A particle in a polyiamond of 27 triangles

·· ·· ·· ▲A ▼B ▲C ▼D ·· ·· ··
▲E ▼F ▲G ▼H ▲I ▼J ▲K ▼L ▲M ▼N
▼O ▲P ▼Q ▲R ▼S ▲T ▼U ▲V ▼W ··
·· ▼X ·· ▼Y ·· ▼Z ▲a ·· ·· ··

These equilateral triangles of side 1 are joined along their common edges. Bound the lowest eigenvalue λ₁ of the continuum −∇² with hard walls. Which corners limit the accuracy?

Bounds are rounded outwards (lower ones down, upper ones up), and the tabulated levels μ are rounded down. Gaps come from the printed bounds.

The area is 27√3/4, so Faber–Krahn gives λ₁ ≥ 1.554. Along the three lattice directions, chord lengths ℓ are at most (5, 4, 4) in H, I and S; (5, 4, 3) in G, J, Q, R and T; (5, 3, 3) in K and U. Each chord costs at least π²/ℓ², |∇ψ|² is 2/3 of the three squared derivatives' sum, and no triangle, listed or not, has a smaller Σ1/ℓ² than the first, so λ₁ ≥ (2π²/3)(1/25 + 1/16 + 1/16) ≥ 1.085.

Crouzeix–Raviart functions are linear on each triangle and match only at edge midpoints. Their lowest level μ obeys μu = 16u − 4s, where s sums u over the other edges of an edge's two triangles. By Collatz–Wielandt, the largest s/u for any positive u on the 31 inner edges bounds μ from below:

edge | u | s | s/u ≤
AB | 23 | 49 + 31 = 80 | 3.479
AH | 49 | 23 + 67 + 83 = 173 | 3.531
BC | 31 | 23 + 26 + 60 = 109 | 3.517
CD | 26 | 31 + 60 = 91 | 3.500
CJ | 60 | 31 + 26 + 86 + 70 = 213 | 3.550
EF | 15 | 11 + 41 = 52 | 3.467
EO | 11 | 15 + 23 = 38 | 3.455
FG | 41 | 15 + 67 + 62 = 144 | 3.513
GH | 67 | 49 + 41 + 62 + 83 = 235 | 3.508
GQ | 62 | 41 + 67 + 48 + 64 = 220 | 3.549
HI | 83 | 49 + 67 + 86 + 91 = 293 | 3.531
IJ | 86 | 60 + 83 + 91 + 70 = 304 | 3.535
IS | 91 | 83 + 86 + 77 + 77 = 323 | 3.550
JK | 70 | 60 + 86 + 42 + 60 = 248 | 3.543
KL | 42 | 70 + 60 + 18 = 148 | 3.524
KU | 60 | 70 + 42 + 62 + 39 = 213 | 3.550
LM | 18 | 42 + 9 + 12 = 63 | 3.500
MN | 9 | 18 + 12 = 30 | 3.334
MW | 12 | 18 + 9 + 15 = 42 | 3.500
OP | 23 | 11 + 48 + 20 = 79 | 3.435
PQ | 48 | 62 + 23 + 20 + 64 = 169 | 3.521
PX | 20 | 23 + 48 = 71 | 3.550
QR | 64 | 62 + 48 + 77 + 40 = 227 | 3.547
RS | 77 | 91 + 64 + 40 + 77 = 272 | 3.533
RY | 40 | 64 + 77 = 141 | 3.525
ST | 77 | 91 + 77 + 62 + 43 = 273 | 3.546
TU | 62 | 60 + 77 + 43 + 39 = 219 | 3.533
TZ | 43 | 77 + 62 + 13 = 152 | 3.535
UV | 39 | 60 + 62 + 15 = 137 | 3.513
VW | 15 | 12 + 39 = 51 | 3.400
Za | 13 | 43 | 3.308

So μ ≥ 16 − 4×71/20 = 9/5, from CJ, KU and PX. Liu's bound 1/λ₁ ≤ 1/μ + (0.1893h)² allows for what such functions miss on triangles of side h. With h = 1 it gives λ₁ ≥ 1.690. From above, take a continuous piecewise linear ψ with these values on the lattice with h = 1/2, where dots lie on the wall:

                 ·   ·   ·   ·   ·
               ·   6   7   4   ·
     ·   ·   ·  10  14  11   ·   ·   ·   ·   ·
   ·   3   7  13  18  18  13   7   4   1   ·
 ·   3   7  12  17  19  17  12   7   3   ·
   ·   4   7  11  13  13  11   7   3   ·
     ·   2   ·   5   ·   5   ·   ·   ·
       ·   ·   ·   ·   ·   1   ·
         ·       ·       ·   ·   ·

With Σψ² = 3729 and Σψψ′ = 9397 over neighbouring pairs, λ₁ ≤ 32(11187 − 9397)/(11187 + 9397) ≤ 2.783. On finer meshes, the same two methods give:

h | edges | μ | lower | upper | gap/upper | time
1/2 | 143 | 2.193 | 2.150 | 2.775 | 23% | 20 ms
1/4 | 610 | 2.3342 | 2.322 | 2.557 | 9.2% | 30 ms
1/8 | 2516 | 2.3929 | 2.389 | 2.482 | 3.7% | 80 ms
1/16 | 10216 | 2.417 | 2.416 | 2.455 | 1.6% | 0.8 s (also bounding λ₂ to λ₅)

The finest mesh also proves λ₂ ≥ ρ = 4.44. For a normalized trial state u of energy Λ < ρ and a field σ with div σ = −Λu, let η² = ∫|σ − ∇u|². Lehmann–Goerisch gives 1/λ₁ ≤ 1/Λ + ρη²/(Λ²(ρ − Λ)).

degree | triangles | η² | lower | upper Λ | gap/upper | time
2 | 108 | 0.071 | 2.33 | 2.49 | 6.4% | 20 ms
4 | 108 | 0.0185 | 2.406 | 2.447 | 1.7% | 30 ms
2 | 224, graded | 0.0097 | 2.422 | 2.444 | 0.90% | 30 ms
4 | 340, graded | 8.6×10⁻⁵ | 2.43506 | 2.43526 | 0.0082% | 80 ms

At a corner of angle θ, ψ grows as r to the power 180°/θ. With degree 4 and no grading, the small triangles that touch singular corners hold these shares of η²:

corner shared by | angle | exponent | share
RSTYZ | 300° | 3/5 | 33.7%
CDJKL | 300° | 3/5 | 29.8%
PQRXY | 300° | 3/5 | 16.7%
TUVZa | 300° | 3/5 | 14.4%
AFGH | 240° | 3/4 | 4.9%
the other five together | – | – | 0.1%

The rest of the mesh holds 0.4%.